Second-order bounds on the valence population of H in disulfane

Disulfane, HSSH, is a chain H–S–S–H with dihedral angle τ (0° is cis), with its middle bond along z. It has S–H = 1.36 Å, S–S = 2.10 Å, ∠HSS = 98° and τ = 90°. Ĥ is the Coulomb Hamiltonian of 14 electrons (20 more are frozen) in 10 orbitals: 6a² 6b² 7a² 7b² 8a² 8b² 9a² of Hartree–Fock (RHF) in cc-pVDZ, and the 3 virtual combinations closest to the STO-3G space. Its rounded integrals define a finite-basis problem, not the continuum one. Energies are in Eh, with totals counted from E(RHF) = −796.223 Eh. The Fock levels are 6a −1.049 (89% on S), 6b −0.886 (79% on S), 7a −0.590 (65% on S), 7b −0.546 (76% on S), 8a −0.473 (100% on S), 8b −0.385 (95% on S), 9a −0.382 (96% on S), 9b 0.221 (100% on S), 10a 0.388 and 10b 0.391 (51% on H). Percentages are uncertified weights of orbitals on sets of like atoms and, below, of vectors in excitations i → a of the RHF determinant (only the largest are listed).

ψ is the lowest of 2500 ¹A states (in C₂), and A is the valence population of H, the number of electrons in its atomic orbital, averaged over the 2 such atoms. Operators are projected on these states. Atomic orbitals are the valence STO-3G functions, projected on the active orbitals and Löwdin-orthogonalized. Enclose ⟨A⟩ in ψ with a width quadratic in the error of the trial states φ: Ritz vectors in the Hartree–Fock determinant's Krylov spaces. A sharp floor under the second level may be used. Bounds are rounded outwards. Widths are taken from the printed bounds; other table entries, intermediate steps and diagnostics use unrounded values.

As exceptions, shares of the width and ratios quoted in the text come from the printed numbers. The bound s on the sine of φ's angle to ψ is rounded up.

The one-electron matrix of A has the rounded eigenvalues 0 (×8), 0.5 (×2). Filling the unrounded ones from either end with 7 pairs gives A₋ = 0 ≤ A ≤ A₊ = 2. The second ¹A level (92% 8b → 9b), rounded down, is β = 0.218. A verified Cholesky factorization of Ĥ − β plus a rank-one term proves that only ψ lies below it (this step needs the whole matrix, and is not timed below). Let E and a be the means in φ, r = (Ĥ − E)φ, σ = ‖r‖ and f = (A − a)φ. By Temple and Eckart, the sine of φ's angle to ψ is at most s = σ/√(σ² + (β − E)²).

For x ⊥ φ, subtracting [Ĥ, |x⟩⟨φ| − |φ⟩⟨x|] from A leaves ⟨A⟩ unchanged since ψ is an eigenstate (the hypervirial theorem). In φ, the mean becomes a′ = a − 2⟨r, x⟩ and the spread ρ = ‖f − Kx‖, where K is Ĥ − E projected off φ. Splitting ψ along and across φ then puts ⟨A⟩ between a′ ∓ 2sρ + s²(A∓ − a′ ∓ 2σ‖x‖), and solving Kx ≈ f removes the term linear in s.

Krylov 6 has E = −0.0553 and σ = 0.006573, so s = 0.006573/√(0.006573² + 0.2733²) ≈ 0.0241. It has a = 0.99815, ‖f‖ = 0.4432 and ⟨r, f⟩ = −0.000306. On f, K has mean 0.80807 and root mean square 0.82481, so the best multiple is x = (0.80807/0.82481²) f = 1.19 f, with ρ = 0.4432×√(1 − (0.80807/0.82481)²) ≈ 0.0888. With x minimizing ρ among m vectors f, Kf, …:
m | ms | ρ | ‖x‖ | a′ | 2sρ | lower | upper
0 | – | 0.443 | 0 | 0.99815 | 0.0213 | 0.976 | 1.021
1 | 13 | 0.0888 | 0.526 | 0.99888 | 0.00427 | 0.9940 | 1.0038
2 | 25 | 0.0341 | 0.565 | 0.99917 | 0.00164 | 0.9969 | 1.0014
4 | 41 | 0.0102 | 0.577 | 0.99925 | 0.000493 | 0.9981 | 1.0004
8 | 62 | 0.00120 | 0.579 | 0.99932 | 5.75×10⁻⁵ | 0.9986 | 1.0000
16 | 98 | 3.02×10⁻⁵ | 0.579 | 0.99932 | 1.45×10⁻⁶ | 0.9987 | 1.0000

At m = 8 the bounds are 0.99932 − 5.75×10⁻⁵ − 0.000578×(0.999 + 0.0076) and 0.99932 + 5.75×10⁻⁵ + 0.000578×(1.001 + 0.0076). The two terms in ρ are then 8.2% of the width, against 95% at m = 0. The last x is 35% 7a → 10a, 26% 7b → 10b and 14% 6b → 10b, and its largest contributions to a′ − a are 0.00044 (9a → 10a), 0.00044 (8b → 10b) and 0.00036 (7b → 10b).

Diagonalization gives 0.9993293, from which these errors are counted. Each row uses the first m within 15% of its best width, and the last column divides its width by 0.00776, the distance from RHF's 0.99157 to the uncertified true 0.99933 (A₋ or A₊ marks a bound no better than that):
φ | dimension | σ | s | error of a | of the last a′ | width at m = 0 | m used | lower | upper | relative width
RHF | 1 | 0.268 | 0.777 | −0.0078 | 2.3×10⁻⁵ | 2.0 | 2 | A₋ | A₊ | 260
Krylov 2 | 2 | 0.0924 | 0.327 | −0.0060 | −0.00011 | 0.81 | 4 | 0.87 | 1.13 | 34
Krylov 4 | 4 | 0.0203 | 0.0743 | −0.0026 | −3.6×10⁻⁵ | 0.15 | 8 | 0.993 | 1.006 | 1.7
Krylov 6 | 6 | 0.00657 | 0.0241 | −0.0012 | −4.8×10⁻⁶ | 0.045 | 8 | 0.9986 | 1.0000 | 0.18
Krylov 8 | 8 | 0.00267 | 0.00976 | −0.00031 | −6.4×10⁻⁸ | 0.018 | 16 | 0.99923 | 0.99943 | 0.026
Krylov 12 | 12 | 0.000263 | 0.000962 | 4.9×10⁻⁵ | <10⁻⁸ | 0.0018 | 16 | 0.9993283 | 0.9993303 | 0.00026

From Krylov 2 to Krylov 12, s falls 340-fold, the plain width 450-fold and the corrected one 130000-fold. The RHF value, 0.99157419, is first excluded by Krylov 4, and Krylov 12 proves that correlation in this space raises ⟨A⟩ by 0.0077541 to 0.0077562. The net charge on H, 1 − ⟨A⟩, lies in [0.0006697, 0.0006717]. Of the uncertified shift, 0.00776, changes of occupation (chiefly 7a −0.025, 8a −0.024, 9b +0.037, 10a +0.027 and 10b +0.027) supply 0.00589. The other 0.00187 is off-diagonal, A_pq times the density matrix, with its largest terms from 7b–10b (2×0.172×0.00835 ≈ 0.0029), 8b–10b (2×0.0784×0.0137 ≈ 0.0021) and 9a–10a (2×0.0720×0.0146 ≈ 0.0021).

Changing S–S from 2.10 Å, with new orbitals, Krylov 12 gives:
S–S | RHF | range | s | m | ρ | a′ | lower | upper
1.80 Å | 1.0173 | [0, 2] | 0.00050 | 16 | 1.1×10⁻⁵ | 1.0238526 | 1.0238523 | 1.0238529
2.50 Å | 0.9798 | [0, 2] | 0.0065 | 16 | 0.00017 | 0.989421 | 0.989378 | 0.989466
2.80 Å | 0.977 | [0, 2] | 0.018 | 16 | 0.00033 | 0.98868 | 0.98835 | 0.98902
3.40 Å | 0.9756 | [0, 2] | 0.058 | 8 | 0.0022 | 0.9920 | 0.9883 | 0.9957

So ⟨A⟩ falls at each step up to 2.80 Å.